Is there a complete gap above band 1 of a face-centred cubic lattice with space group F4̄3m?

An atom in the infinite continuum has H = −∇² + V with

V = 4 cos x cos y cos z − 5 sin x sin y sin z + (cos 2x + cos 2y + cos 2z).

Lengths are in units of a/2π and energies of (2πħ/a)²/2m, for a cube of side a. Reciprocal vectors G = (h, j, l) have integer entries that are all even or all odd, and |G|² = h² + j² + l². Bound Δ = min E₂(k) − max E₁(k), over the whole Brillouin zone of the primitive cell.

Bounds are rounded outwards (lower ones down, upper ones up), and squared distances are rounded up. Percentages and bounds on Δ come from the printed numbers, unless marked “before rounding” or “by slope”.

Term by term V ≥ −(4×1 + 5×1 + 1×3) = −12, and subdividing the cell proves V ≥ v = −8.01. Treated as separate oscillators (uncertified), the wells give Δ ≈ 4.2.

well at (in units of π) | per primitive cell | V | curvatures κ | quanta √(2κ) | lowest level
(1/2, 1/2, 1/2) | 1 | −8.00 | 9.00, 9.00, 9.00 | 4.24, 4.24, 4.24 | −1.64

Symmetry and time reversal leave 1/48 of the zone, a polyhedron with corners Γ = (0, 0, 0), L = (1/2, 1/2, 1/2), X = (1, 0, 0), U = (1, 1/4, 1/4), K = (3/4, 3/4, 0) and W = (1, 1/2, 0), where |k|² ≤ 5/4. Plane waves up to a cutoff give upper bounds. On the rest H(k) ≥ d(G) = (|G| − |k|max)² − 8.01. If every d exceeds 1, subtracting Σ V|G⟩⟨G|V/(d − 1) over them (Schur) gives a lower matrix, whose levels below 1 are lower bounds at every k. Where a coarse search puts the edges, the two matrices give:

G² up to | waves | least d | E₁ at W | E₂ at X
8 | 27 | (√11 − 1.12)² − 8.01 ≈ −3.2 | ≤ −1.92, no lower bound | ≤ 0.44, no lower bound
16 | 65 | (√19 − 1.12)² − 8.01 ≈ 2.5 | [−2.88, −2.31] | [−0.13, 0.14]
27 | 169 | (√32 − 1.12)² − 8.01 ≈ 12.6 | [−2.3648, −2.3634] | [0.1047, 0.1058]

With 169 waves, the symmetry points and corners show that Δ ≤ 0.11 + 2.37 = 2.48:

k | levels for V = 0 | E₁ | E₂
Γ | 0, 3 (×8) | [−2.45, −2.44] | [0.91, 0.92]
L | 3/4 (×2) | [−2.39, −2.38] | [0.11, 0.12]
X | 1 (×2) | [−2.37, −2.36] | [0.10, 0.11]
W | 5/4 (×4) | [−2.37, −2.36] | [0.13, 0.14]
U | 9/8 (×3) | [−2.37, −2.36] | [0.12, 0.13]

In between, use that H(k) − |k|² is affine in k. Cut the domain into eight cells and freeze the lowest state of each centre. Its energy is at least E₁ and convex in k, so the corners prove E₁ ≤ −2.09:

corners (worst 6 cells) | top Ritz value there
Γ, L, K, (1/2, 1/4, 0) | −2.11, −2.21, −2.09, −2.36
Γ, L, U, (1/2, 1/4, 0) | −2.11, −2.21, −2.09, −2.36
(1/2, 0, 0), X, (1/2, 1/8, 1/8), (1/2, 1/4, 0) | −2.38, −2.19, −2.37, −2.36
(1/2, 1/4, 0), L, K, W | −2.27, −2.21, −2.28, −2.24
(1/2, 1/4, 0), L, U, W | −2.27, −2.21, −2.27, −2.24
(1/2, 1/4, 0), X, U, W | −2.23, −2.28, −2.31, −2.27

For E₂, cut the domain afresh, and in each cell add to the lower matrix a large multiple of the projector on the centre's lowest state. That has rank one, so the least eigenvalue μ is still at most E₂. For any point c, μ − |k − c|² is concave in k, so its least value at the corners bounds the whole cell. With rounded entries this gives E₂ ≥ −0.11, as the worst cell keeps the better bound that the same test gave on a larger cell, from which it was cut:

corners (worst 6 cells) | μ there | c | squared distance to c | least difference | bound kept from a larger cell
Γ, X, (1/2, 1/8, 1/8), (1/2, 1/4, 0) | 0.70, −0.11, 0.29, 0.27 | (0.9, 0, 0) | 0.81, 0.01, 0.20, 0.23 | −0.12 | −0.09 on Γ, X, U, (1/2, 1/4, 0)
Γ, L, K, (1/2, 1/4, 0) | 0.62, 0.00, 0.02, 0.27 | (0.58, 0.58, 0.22) | 0.73, 0.10, 0.11, 0.17 | −0.11 | –
(1/2, 1/8, 1/8), L, U, (1/2, 1/4, 0) | 0.26, 0.06, 0.02, 0.25 | (0.78, 0.36, 0.36) | 0.19, 0.12, 0.08, 0.23 | −0.06 | –
Γ, L, (1/2, 1/8, 1/8), (1/2, 1/4, 0) | 0.73, −0.06, 0.29, 0.26 | L | 0.75, 0, 0.29, 0.32 | −0.06 | –
(1/2, 1/4, 0), L, K, W | 0.20, 0.09, 0.10, 0.07 | (0.76, 0.5, 0.24) | 0.19, 0.14, 0.13, 0.12 | −0.05 | –
(1/2, 1/4, 0), L, U, W | 0.19, 0.09, 0.08, 0.08 | (0.76, 0.5, 0.25) | 0.20, 0.14, 0.13, 0.13 | −0.05 | –

Conversely, E₁ ≥ −2.3648 at W and E₂ ≤ 0.1058 at X, so Δ ≤ 2.4706. The slack is the distance to that, as a share of its size. Now bisect the worst cell repeatedly, each half keeping its parent's bound if that is better. Here the corner values and distances aren't rounded. For comparison, the last column uses only that √(E + 8.01) has slope at most 1 in k, with at least as many cells.

cells | max E₁ ≤ | min E₂ ≥ | Δ ≥ | slack | time | Δ ≥, by slope
3 + 3 | −1.84 | −0.13 | 1.71 | 31% | 0.2 s | −5.59
8 + 8 | −2.09 | −0.09 | 2.00 | 19% | 0.6 s | −3.55
40 + 40 | −2.28 | 0.06 | 2.34 | 5.3% | 2.9 s | −0.71
200 + 200 | −2.347 | 0.103 | 2.450 | 0.83% | 17 s | 0.79
800 + 200 | −2.3598 | 0.1033 | 2.4631 | 0.30% | 26 s | 1.46

So 2.4631 ≤ Δ ≤ 2.4706, and the gap is complete. Before rounding, the cutoff's uncertainty in the two levels behind the upper bound makes up 33% of this interval. The cells that could still hold the edges are too spread out to locate them. The oscillator estimate is about 1.7 times the gap.

The same proof at other depths gives:

V scaled by | max E₁ | min E₂ | Δ
0.25 | [0.66, 0.67] | [0.84, 0.85] | [0.17, 0.19]
0.5 | [−0.20, −0.17] | [0.72, 0.75] | [0.89, 0.95]
0.75 | [−1.22, −1.19] | [0.49, 0.50] | [1.68, 1.72]
1 | [−2.3648, −2.3598] | [0.1033, 0.1058] | [2.4631, 2.4706]